The Neumann gap of a polyomino of 18 squares

· · A B C D ·
· · E · F G H
· · I J K L M
· N O · · P ·
Q R · · · · ·

With ∂ψ/∂n = 0 on the boundary of these 18 unit squares, the continuum −∇² has λ₁ = 0. Bound λ₂. Does the Payne–Weinberger bound for convex regions survive?

Bounds are rounded outwards (lower ones down, upper ones up). Widths and ratios come from the printed bounds.

Let m be the mean of ψ on a square. Over adjacent pairs, Σ(m − m′)² ≤ ∫|∇ψ|², and the variance within the squares is at most ∫|∇ψ|²/π². Adding the variances between and within them gives 1/λ₂ ≤ 1/a + 1/π², where a is the gap of the squares' graph Laplacian.

Dropping AE, DG, GL and HM leaves a tree. Join every pair of squares by its path. By Cauchy–Schwarz, 18/a is at most the largest total length of the paths through one link.

link | smaller side | sizes | each side's summed distances to it | total length
JK | EIJNOQR | 7, 11 | 17, 23 | 7×11 + 11×17 + 7×23 = 425
IJ | EINOQR | 6, 12 | 11, 34 | 6×12 + 12×11 + 6×34 = 408
FK | ABCDFGH | 7, 11 | 11, 29 | 7×11 + 11×11 + 7×29 = 401
IO | NOQR | 4, 14 | 6, 47 | 4×14 + 14×6 + 4×47 = 328
CF | ABCD | 4, 14 | 4, 43 | 4×14 + 14×4 + 4×43 = 284
NO | NQR | 3, 15 | 3, 61 | 3×15 + 15×3 + 3×61 = 273
KL | LMP | 3, 15 | 2, 42 | 3×15 + 15×2 + 3×42 = 201
NR | QR | 2, 16 | 1, 76 | 2×16 + 16×1 + 2×76 = 200
BC | AB | 2, 16 | 1, 58 | 2×16 + 16×1 + 2×58 = 164
FG | GH | 2, 16 | 1, 48 | 2×16 + 16×1 + 2×48 = 144
QR | Q | 1, 17 | 0, 92 | 17 + 92 = 109
AB | A | 1, 17 | 0, 74 | 17 + 74 = 91
GH | H | 1, 17 | 0, 64 | 17 + 64 = 81
CD | D | 1, 17 | 0, 60 | 17 + 60 = 77
LM | M | 1, 17 | 0, 58 | 17 + 58 = 75
LP | P | 1, 17 | 0, 58 | 17 + 58 = 75
EI | E | 1, 17 | 0, 56 | 17 + 56 = 73

So a ≥ 18/425 and λ₂ ≥ 0.0421. The full Laplacian has the diagonal (2, 2, 3, 2, 2, 3, 4, 2, 3, 2, 3, 4, 2, 2, 2, 1, 1, 2). With 0.0973 taken off it, the pivots are 1.90, 1.38, 2.18, 1.44, 1.09, 2.25, 2.39, 1.48, 1.93, 1.39, 1.40, 1.98, 0.082, 1.90, −3.43, 1.93, 0.903, 0.00031. Only O's is negative, so a > 0.0973 and λ₂ ≥ 0.0963. From above, try a bilinear ψ with these corner values:

  ·   ·  −1  −3  −5  −8  −9   ·
  ·   ·   0  −1  −6  −8 −10 −11
  ·   ·   4   3  −4  −8 −10 −11
  ·  18  13   7  −2  −8 −10 −11
 23  20  17  13   · −10 −10   ·
 23  22  21   ·   ·   ·   ·   ·

Summed from A to R, ∫|∇ψ|² = (28 + 84 + 40 + 16 + 102 + 64 + 24 + 6 + 352 + 442 + 160 + 24 + 6 + 154 + 304 + 16 + 34 + 82)/6 = 323, ∫ψ² = (70 + 546 + 1660 + 2764 + 132 + 1552 + 2928 + 3972 + 1810 + 256 + 1168 + 2928 + 3972 + 10480 + 5776 + 3256 + 17440 + 14440)/36 = 4175/2 and ∫ψ = −1/4. Without its mean, ψ gives λ₂ ≤ 0.155. On triangles of diameter h, Crouzeix–Raviart elements with Liu's correction, and conforming linear ones, give these lower and upper bounds:

h | edges | lower | upper | width/upper | time
1 | 123 | 0.114 | 0.155 | 26% | 10 ms
1/2 | 462 | 0.123 | 0.140 | 12% | 20 ms
1/4 | 1788 | 0.1281 | 0.1346 | 4.8% | 50 ms
1/8 | 7032 | 0.1299 | 0.1325 | 2.0% | 0.3 s (also bounding λ₃ to λ₆)

The farthest corners are 7 apart across and 4 in height. For a convex region, Payne and Weinberger would give λ₂ ≥ π²/65 ≥ 0.1518. Here that is false: it is 1.15 times the upper bound 0.1325.